Concavity in a coupling for the Bose–Hubbard model on an open chain of three sites

The bonds ⟨ij⟩ are 1–2, 2–3. N bosons have H = −Σ t(bᵢ†bⱼ + bⱼ†bᵢ) + Σ U nᵢ(nᵢ − 1)/2. Bound the lowest eigenvalue E(U) over the whole range given, and at its midpoint the ground-state mean O of dH/dU, which is Σ nᵢ(nᵢ − 1)/2.
  (a) N = 4; t = 3; 17 ≤ U ≤ 23
  (b) N = 4; t = 2; −2 ≤ U ≤ 0
  (c) N = 4; t = 2; −2 ≤ U ≤ 4

Bounds are rounded outwards (lower ones down, upper ones up). Percentages come from the rounded numbers as printed.

(a) Use the symmetric wavefunction ψ of the N positions, labelled by the sites' occupations. A hop from a site with n bosons then carries a factor n. No off-diagonal element is positive, so by Perron–Frobenius some ground state is nonnegative and has every symmetry. Up to the site permutation (1 3), the amplitudes (with their weights) are ψ₁ on 400 (2), ψ₂ on 310 (8), ψ₃ on 301 (8), ψ₄ on 220 (12), ψ₅ on 211 (24), ψ₆ on 202 (6), ψ₇ on 130 (8), ψ₈ on 121 (12), ψ₉ on 040 (1). The weight w counts the configurations that share an amplitude, times N!/Π nᵢ!. H is symmetric for the squared norm Σ wψ², and ⟨H⟩ = Σ wψ(Hψ)/Σ wψ². On the amplitudes, H acts as
  (Hψ)₁ = 6Uψ₁ − 12ψ₂
  (Hψ)₂ = −3ψ₁ + 3Uψ₂ − 3ψ₃ − 9ψ₄
  (Hψ)₃ = −3ψ₂ + 3Uψ₃ − 9ψ₅
  (Hψ)₄ = −6ψ₂ + 2Uψ₄ − 6ψ₅ − 6ψ₇
  (Hψ)₅ = −3ψ₃ − 3ψ₄ + Uψ₅ − 3ψ₆ − 6ψ₈
  (Hψ)₆ = −12ψ₅ + 2Uψ₆
  (Hψ)₇ = −9ψ₄ + 3Uψ₇ − 9ψ₈ − 3ψ₉
  (Hψ)₈ = −12ψ₅ − 6ψ₇ + Uψ₈
  (Hψ)₉ = −24ψ₇ + 6Uψ₉

For any positive ψ, the lowest level is a weighted average of the entry-by-entry ratios Hψ/ψ, as the overlap of ψ with that nonnegative ground state shows. So the least ratio is a lower bound (Barta). Barta's bound at the two ends:
  at U = 17, ψ = (1, 3, 7, 10, 32, 14, 11, 42, 3) gives Hψ = (66, 39, 60, 64, 199, 92, 84, 264, 42) and E ≥ 199/32 ≥ 6.21
  at U = 23, ψ = (1, 2, 6, 9, 35, 13, 9, 46, 2) gives Hψ = (114, 36, 93, 138, 445, 178, 120, 584, 60) and E ≥ 292/23 ≥ 12.69
A minimum of linear functions is concave, so in between E lies above the chord through these bounds: E ≥ −12.15 + 1.08U.

The trial state (0, 1, 2, 3, 11, 4, 3, 14, 1) gives
  E ≤ [−264 − 1632 − 3240 − 29304 − 3168 − 3744 − 25200 − 72 + (24 + 96 + 216 + 2904 + 192 + 216 + 2352 + 6)U]/(8 + 32 + 108 + 2904 + 96 + 72 + 2352 + 1) = (−66624 + 6006U)/5573,
so 9.450 ≤ E(20) ≤ 9.6. The midpoint's ground state is a trial state at both ends, so E(midpoint ± s) ≤ E(midpoint) ± sO. Thus (12.69 − 9.6)/3 ≤ O ≤ (9.6 − 6.21)/3, or 1.030 ≤ O ≤ 1.130. Numerically (uncertified) E(20) ≈ 9.579 and O ≈ 1.078, so the range is 9.3% of |O|.

(b) Now
  (Hψ)₁ = 6Uψ₁ − 8ψ₂
  (Hψ)₂ = −2ψ₁ + 3Uψ₂ − 2ψ₃ − 6ψ₄
  (Hψ)₃ = −2ψ₂ + 3Uψ₃ − 6ψ₅
  (Hψ)₄ = −4ψ₂ + 2Uψ₄ − 4ψ₅ − 4ψ₇
  (Hψ)₅ = −2ψ₃ − 2ψ₄ + Uψ₅ − 2ψ₆ − 4ψ₈
  (Hψ)₆ = −8ψ₅ + 2Uψ₆
  (Hψ)₇ = −6ψ₄ + 3Uψ₇ − 6ψ₈ − 2ψ₉
  (Hψ)₈ = −8ψ₅ − 4ψ₇ + Uψ₈
  (Hψ)₉ = −16ψ₇ + 6Uψ₉

Barta's bound at the two ends:
  at U = −2, ψ = (12, 8, 4, 9, 4, 3, 18, 7, 54) gives Hψ = (−208, −134, −64, −156, −68, −44, −312, −118, −936) and E ≥ −52/3 ≥ −17.34
  at U = 0, ψ = (12, 17, 12, 24, 17, 12, 34, 24, 48) gives Hψ = (−136, −192, −136, −272, −192, −136, −384, −272, −544) and E ≥ −34/3 ≥ −11.34
The chord gives E ≥ −11.34 + 3U.

The trial state (3, 3, 2, 4, 2, 1, 6, 3, 12) gives
  E ≤ [−144 − 816 − 288 − 2112 − 1248 − 96 − 3168 − 1440 − 1152 + (108 + 216 + 96 + 384 + 96 + 12 + 864 + 108 + 864)U]/(18 + 72 + 32 + 192 + 96 + 6 + 288 + 108 + 144) = (−10464 + 2748U)/956,
so −14.340 ≤ E(−1) ≤ −13.82. The ends then give (−11.34 + 13.82) ≤ O ≤ (−13.82 + 17.34), or 2.480 ≤ O ≤ 3.520. Numerically E(−1) ≈ −13.856 and O ≈ 2.893, so the range is 36% of |O|.

(c) Now
  (Hψ)₁ = 6Uψ₁ − 8ψ₂
  (Hψ)₂ = −2ψ₁ + 3Uψ₂ − 2ψ₃ − 6ψ₄
  (Hψ)₃ = −2ψ₂ + 3Uψ₃ − 6ψ₅
  (Hψ)₄ = −4ψ₂ + 2Uψ₄ − 4ψ₅ − 4ψ₇
  (Hψ)₅ = −2ψ₃ − 2ψ₄ + Uψ₅ − 2ψ₆ − 4ψ₈
  (Hψ)₆ = −8ψ₅ + 2Uψ₆
  (Hψ)₇ = −6ψ₄ + 3Uψ₇ − 6ψ₈ − 2ψ₉
  (Hψ)₈ = −8ψ₅ − 4ψ₇ + Uψ₈
  (Hψ)₉ = −16ψ₇ + 6Uψ₉

Barta's bound at the two ends:
  at U = −2, ψ = (12, 8, 4, 9, 4, 3, 18, 7, 54) gives Hψ = (−208, −134, −64, −156, −68, −44, −312, −118, −936) and E ≥ −52/3 ≥ −17.34
  at U = 4, ψ = (4, 13, 17, 28, 42, 27, 32, 54, 18) gives Hψ = (−8, −54, −74, −124, −192, −120, −144, −248, −80) and E ≥ −124/27 ≥ −4.60
The chord gives E ≥ −13.094 + 2.123U, with its left end kept and its slope rounded down.

The trial state (4, 7, 6, 11, 10, 7, 14, 13, 15) gives
  E ≤ [−448 − 4816 − 3552 − 16368 − 24000 − 3360 − 19488 − 21216 − 3360 + (192 + 1176 + 864 + 2904 + 2400 + 588 + 4704 + 2028 + 1350)U]/(32 + 392 + 288 + 1452 + 2400 + 294 + 1568 + 2028 + 225) = (−96608 + 16206U)/8679,
so −10.971 ≤ E(1) ≤ −9.26. The ends then give (−4.6 + 9.26)/3 ≤ O ≤ (−9.26 + 17.34)/3, or 1.553 ≤ O ≤ 2.694. Numerically E(1) ≈ −9.267 and O ≈ 1.874, so the range is 61% of |O|.